The fourth heavy-hole miniband of a Ge/SiGe superlattice with ten layers in 29.6 nm

At zero in-plane momentum, a heavy hole's envelope u(z) has H = −(d/dz) p (d/dz) + V, with p = (38.1/m) meV nm² for a relative mass m. These model layers repeat without end:

layer | material | d (nm) | V (meV) | m
1 | Si0.3Ge0.7 | 1.5 | 210 | 0.22
2 | Ge | 5 | 0 | 0.2
3 | Si0.3Ge0.7 | 0.8 | 210 | 0.22
4 | Ge | 6 | 0 | 0.2
5 | Si0.3Ge0.7 | 0.5 | 210 | 0.22
6 | Ge | 5 | 0 | 0.2
7 | Si0.3Ge0.7 | 1 | 210 | 0.22
8 | Ge | 4 | 0 | 0.2
9 | Si0.3Ge0.7 | 0.8 | 210 | 0.22
10 | Ge | 5 | 0 | 0.2

Enclose miniband 4 for all Bloch vectors, in meV.

All bounds are rounded outwards (lower ones down, upper ones up). Widths, gaps and percentages come from the printed bounds.

A free (Neumann) cut lets u jump, so it can only lower the levels. A hard (Dirichlet) one forces u = 0, and can only raise them. Neither leaves any dependence on the Bloch vector. Cutting all ten interfaces leaves boxes with levels V + p(jπ/d)², from j = 0 if free and j = 1 if hard. Here p ≈ 173.18, 190.5, 173.18, 190.5, 173.18, 190.5, 173.18, 190.5, 173.18, 190.5 and pπ²/d² ≈ 760, 75.2, 2671, 52.2, 6837, 75.2, 1709, 118, 2671, 75.2. Rounded outwards, the free levels start 0, 0, 0, 0, 0 and the hard ones 53, 76, 76, 76, 118.

Cutting through the middles of layers 1, 3, 5, 7 and 9 leaves five wells.

between layers | lowest free levels ≥ | lowest hard levels ≤
1 and 3 | 25.2, 111.6 | 50.7, 202.7
3 and 5 | 14.8, 76.7 | 42.2, 168.6
5 and 7 | 19.7, 102.9 | 56.6, 226.2
7 and 9 | 29.5 | 77.9
9 and 1 | 25.2, 111.6 | 50.7, 202.7

Sorted, these put miniband 4 in [25.2, 56.6] and miniband 5 above 29.5, which doesn't separate them.

Each level is certified by a count. A layer's solution with end values u and w gives ⟨H − E⟩ = a(u² + w²) − 2buw, where q = √(|E − V|/p), a = pq cot qd and b = pq/sin qd (hyperbolic if E < V). Adding these forms gives an exact Schur complement, a cyclic matrix in which neighbouring interfaces couple by −b (the last by +b if u is antiperiodic). So the levels below E number Σ ⌊qd/π⌋, over layers with E > V, plus that matrix's negative pivots (Wittrick–Williams).

By Floquet theory the bottom of miniband 4 is the fourth antiperiodic level. At E = 41.1, with p and q unrounded in the later columns:

layer | E − V | q | qd | a | b
1 | −168.9 | 0.9876 | 1.481 | 189.67 | 82.00
2 | 41.1 | 0.4645 | 2.322 | −82.70 | 121.12
3 | −168.9 | 0.9876 | 0.790 | 259.75 | 195.50
4 | 41.1 | 0.4645 | 2.787 | −238.93 | 254.79
5 | −168.9 | 0.9876 | 0.494 | 374.07 | 332.68
6 | 41.1 | 0.4645 | 2.322 | −82.70 | 121.12
7 | −168.9 | 0.9876 | 0.988 | 226.13 | 147.94
8 | 41.1 | 0.4645 | 1.858 | −26.13 | 92.26
9 | −168.9 | 0.9876 | 0.790 | 259.75 | 195.50
10 | 41.1 | 0.4645 | 2.322 | −82.70 | 121.12

From the interface before layer 1, the diagonal is 106.97, 106.97, 177.05, 20.82, 135.14, 291.37, 143.43, 200.00, 233.62, 177.05 and the corner entry 121.12. These rounded entries have pivots 107, 44.1, −156, 267, −108, 1313, 132, 34.5, −13.0, 53.7, of the same signs as the exact ones, so the count is 0 + 3 = 3 and the bottom is above 41.1.

The top of miniband 4 is the fourth periodic level. At E = 45:

layer | E − V | q | qd | a | b
1 | −165 | 0.9761 | 1.464 | 188.147 | 82.610
2 | 45 | 0.4860 | 2.430 | −107.400 | 141.800
3 | −165 | 0.9761 | 0.781 | 258.787 | 195.948
4 | 45 | 0.4860 | 2.916 | −403.714 | 414.195
5 | −165 | 0.9761 | 0.488 | 373.437 | 332.986
6 | 45 | 0.4860 | 2.430 | −107.400 | 141.800
7 | −165 | 0.9761 | 0.976 | 224.978 | 148.459
8 | 45 | 0.4860 | 1.944 | −36.264 | 99.436
9 | −165 | 0.9761 | 0.781 | 258.787 | 195.948
10 | 45 | 0.4860 | 2.430 | −107.400 | 141.800

From the interface before layer 1, the diagonal is 80.747, 80.747, 151.387, −144.927, −30.277, 266.037, 117.578, 188.714, 222.523, 151.387 and the corner entry −141.800. These rounded entries have pivots 80.7, −3.8, 5486, −152, 1099, 165, −4.2, 5461, 221, −0.84, of the same signs as the exact ones, so the count is 0 + 4 = 4 and the top is below 45.

Bisecting on the same count gives the levels for each choice of cut:

cut at | bottom ≥ | top ≤ | excess over the last row's width | time
every interface | 0 | 76 | 1854% | –
every barrier | 25.2 | 56.6 | 707% | 0.8 s
middle of layer 1 only | 40.77 | 45.54 | 23% | 0.1 s on average
middle of layer 2 only | 38.8 | 56.3 | 350% | –
middle of layer 3 only | 37.08 | 46.11 | 132% | –
middle of layer 4 only | 41.0 | 55.4 | 270% | –
middle of layer 5 only | 37.97 | 45.02 | 81% | –
middle of layer 6 only | 36.7 | 53.2 | 324% | –
middle of layer 7 only | 41.10 | 48.43 | 88% | –
middle of layer 8 only | 40.33 | 45.09 | 22% | –
middle of layer 9 only | 38.16 | 47.80 | 148% | –
middle of layer 10 only | 37.9 | 51.4 | 247% | –
no cut | 41.11 | 45.00 | – | 0.1 s

The free cut in layer 3 loses about 4.0 at the bottom. Adding γu² just after it and subtracting γu² just before it changes nothing in the uncut crystal, but makes the bound 40.92 at γ = −570, 41.11 at γ = −1100 and 41.07 at γ = −2300 meV nm. These γ are chosen from the uncut crystal's edge state, as about half, once and twice its p(du/dz)/u ≈ −1149 there.

With no cut, the bottom is also at most 41.12 and the top at least 44.99, so the width lies in [3.87, 3.89]. Miniband 3 ends in [36.45, 36.46], so the gap below lies in [4.65, 4.67]. Miniband 5 starts in [56.24, 56.25], so the gap above lies in [11.24, 11.26].